When does the tail 1/r⁶ + 4/r⁸ outside a hard core first bind in two dimensions, |m| = 1? Pointwise and averaged bounds

Take H = −∇² − g v(r) (ħ = 1, mass ½) in the continuum in two dimensions, with v(r) = 1/r⁶ + 4/r⁸ outside a hard core at r = 1, where the wavefunction vanishes. Bound states with |m| = 1 appear at g = g₁, g₂, …. Write the radial function at zero energy as f/r, and bound g₁ by iterating from f₀ = 1 − 1/r. Compare the start 1 − 1/r², and the case of |m| = 2.

Bounds are rounded outwards (lower ones down, upper ones up), and Temple's parameter ρ is rounded down. Errors and gaps come from the printed numbers.

Let h = Gf be the bounded solution of −h″ + h′/r = v f with h(1) = 0. G has a positive kernel and eigenvalues 1/gⱼ, so g₁ lies between the extremes of f/Gf for any positive f (Collatz–Wielandt). Put fₙ₊₁ = Gfₙ.

v f₀ = 1/r⁶ − 1/r⁷ + 4/r⁸ − 4/r⁹
f₁ = 83/2520 − 1/(24r⁴) + 1/(35r⁵) − 1/(12r⁶) + 4/(63r⁷)
f₀/f₁ has an interior minimum just above 11.6 at r ≈ 1.1, and has its maximum 1/(83/2520) = 2520/83 ≈ 30.361 at r = ∞.
v f₁ = 83/(2520r⁶) + 83/(630r⁸) − 1/(24r¹⁰) + 1/(35r¹¹) − 1/(4r¹²) + 8/(45r¹³) − 1/(3r¹⁴) + 16/(63r¹⁵)
f₂ = 5839/2471040 − 83/(60480r⁴) − 83/(30240r⁶) + 1/(1920r⁸) − 1/(3465r⁹) + 1/(480r¹⁰) − 8/(6435r¹¹) + 1/(504r¹²) − 16/(12285r¹³)
f₁/f₂ has an interior minimum just above 12.49 at r ≈ 1.008, and has its maximum (83/2520)/(5839/2471040) = 569712/40873 ≈ 13.939 at r = ∞. Then f₃ and f₄ are found in the same way, but not written out.

G is symmetric, so aᵢ₊ⱼ = ∫₁^∞ v fᵢ fⱼ dr/r depends only on i + j, and each aₖ/aₖ₊₁ is a Rayleigh quotient above g₁.
a₀ = 1/6 − 2/7 + 5/8 − 8/9 + 2/5 = 43/2520 ≈ 0.01706349
a₁ = 29441/22702680 ≈ 0.001296807, a₀/a₁ = 387387/29441 ≈ 13.15808
a₂ ≈ 0.00010003407, a₁/a₂ ≈ 12.96366
a₃ ≈ 7.7385633×10⁻⁶, a₂/a₃ ≈ 12.92670
a₄ ≈ 5.9902269×10⁻⁷, a₃/a₄ ≈ 12.91865

Temple's inequality needs a number ρ ≤ g₂. Here Tr G = ∫₁^∞ r v (1 − 1/r²) dr/2 = 1/8 = 0.125, so g₁ ≤ a₁/a₂ ≤ 12.97 gives g₂ ≥ 1/(1/8 − 1/12.97) ≥ 20.8. With ρ = 20.8, g₁ ≥ (ρaₖ₊₁ − aₖ)/(ρaₖ₊₂ − aₖ₊₁) if the numerator is positive, and k = 0 gives about 0.00991010/0.000783901. The row for fₙ gives the extremes of fₙ₋₁/fₙ, and then Temple's lower and Rayleigh's upper bound from the unrounded moments up to a₂ₙ, each pair with its relative gap.

iterate | least ratio | greatest | gap/g₁ | Temple | Rayleigh | gap/g₁
f₁ | 11.6 | 30.4 | 146% | 12.64 | 12.964 | 2.5%
f₂ | 12.49 | 14.0 | 12% | 12.905 | 12.9187 | 0.11%
f₃ | 12.78 | 13.10 | 2.5% | 12.91563 | 12.91636 | 0.0057%
f₄ | 12.882 | 12.955 | 0.57% | 12.916184 | 12.9162251 | 0.00032%

A validated node count gives 12.91621715 < g₁ < 12.91621716, and g₂ ≈ 53.69. Measured from the middle of that interval, the last step divided the least ratio's error by 4.0 and Rayleigh's by 18. Knowing g₂ ≥ 53.6 would raise Temple's bound at f₂ to 12.91609, and cut its error from 0.087% to 0.00098%.

Starting instead from f₀ = 1 − 1/r²:
v f₀ = 1/r⁶ + 3/r⁸ − 4/r¹⁰
f₁ = 13/240 − 1/(24r⁴) − 1/(16r⁶) + 1/(20r⁸)
f₀/f₁ has an interior minimum just above 12.33 at r ≈ 1.2, and has its maximum 1/(13/240) = 240/13 ≈ 18.462 at r = ∞.
v f₁ = 13/(240r⁶) + 13/(60r⁸) − 1/(24r¹⁰) − 11/(48r¹²) − 1/(5r¹⁴) + 1/(5r¹⁶)
f₂ = 163/40320 − 13/(5760r⁴) − 13/(2880r⁶) + 1/(1920r⁸) + 11/(5760r¹⁰) + 1/(840r¹²) − 1/(1120r¹⁴)
f₁/f₂ has an interior minimum just above 12.77 at r ≈ 1.1, and has its maximum (13/240)/(163/40320) = 2184/163 ≈ 13.399 at r = ∞.
a₀ = 1/6 + 1/4 − 7/10 + 1/3 = 1/20 = 0.05
a₁ = 13/1440 + 13/640 − 31/1200 − 1/64 + 1/480 + 1/40 − 1/90 = 37/9600 ≈ 0.003854167, a₀/a₁ = 480/37 ≈ 12.97297
a₂ = 2267/7603200 ≈ 0.0002981639, a₁/a₂ = 29304/2267 ≈ 12.92633
So a₁/a₂ gives g₁ ≤ 12.927, an error of 0.083% instead of 0.37%, and f₁/f₂ lies between 12.77 and 13.40, a gap of 4.9% instead of 12%.

For |m| = 2, the radial function is f/r², −h″ + 3h′/r = v f with h(1) = 0, and aᵢ₊ⱼ = ∫₁^∞ v fᵢ fⱼ dr/r³. From f₀ = 1 − 1/r:
v f₀ = 1/r⁶ − 1/r⁷ + 4/r⁸ − 4/r⁹
f₁ = 2633/110880 − 1/(32r⁴) + 1/(45r⁵) − 1/(15r⁶) + 4/(77r⁷)
f₀/f₁ has an interior minimum just above 17.03 at r ≈ 1.2, and has its maximum 1/(2633/110880) = 110880/2633 ≈ 42.112 at r = ∞. Then f₂ is found in the same way, but not written out.
a₀ = 1/8 − 2/9 + 1/2 − 8/11 + 1/3 = 7/792 ≈ 0.008838384
a₁ ≈ 0.00048788532, a₀/a₁ = 122522400/6763327 ≈ 18.11570
a₂ ≈ 0.000027097476, a₁/a₂ ≈ 18.00483
a₃ ≈ 1.5068561×10⁻⁶, a₂/a₃ ≈ 17.98279
a₄ ≈ 8.3818248×10⁻⁸, a₃/a₄ ≈ 17.97766
Tr G = 47/480 ≈ 0.097917 and g₁ ≤ a₁/a₂ ≤ 18.01 allow ρ = 23.5. Temple's quotient at f₂ is about (8.31364×10⁻⁶)/(4.62873×10⁻⁷), so the moments give 17.960 ≤ g₁ ≤ 17.9777, while f₁/f₂ lies between 17.70 and 19.4. These gaps are 0.098% and 9.5% of the node count's g₁ ≈ 17.976.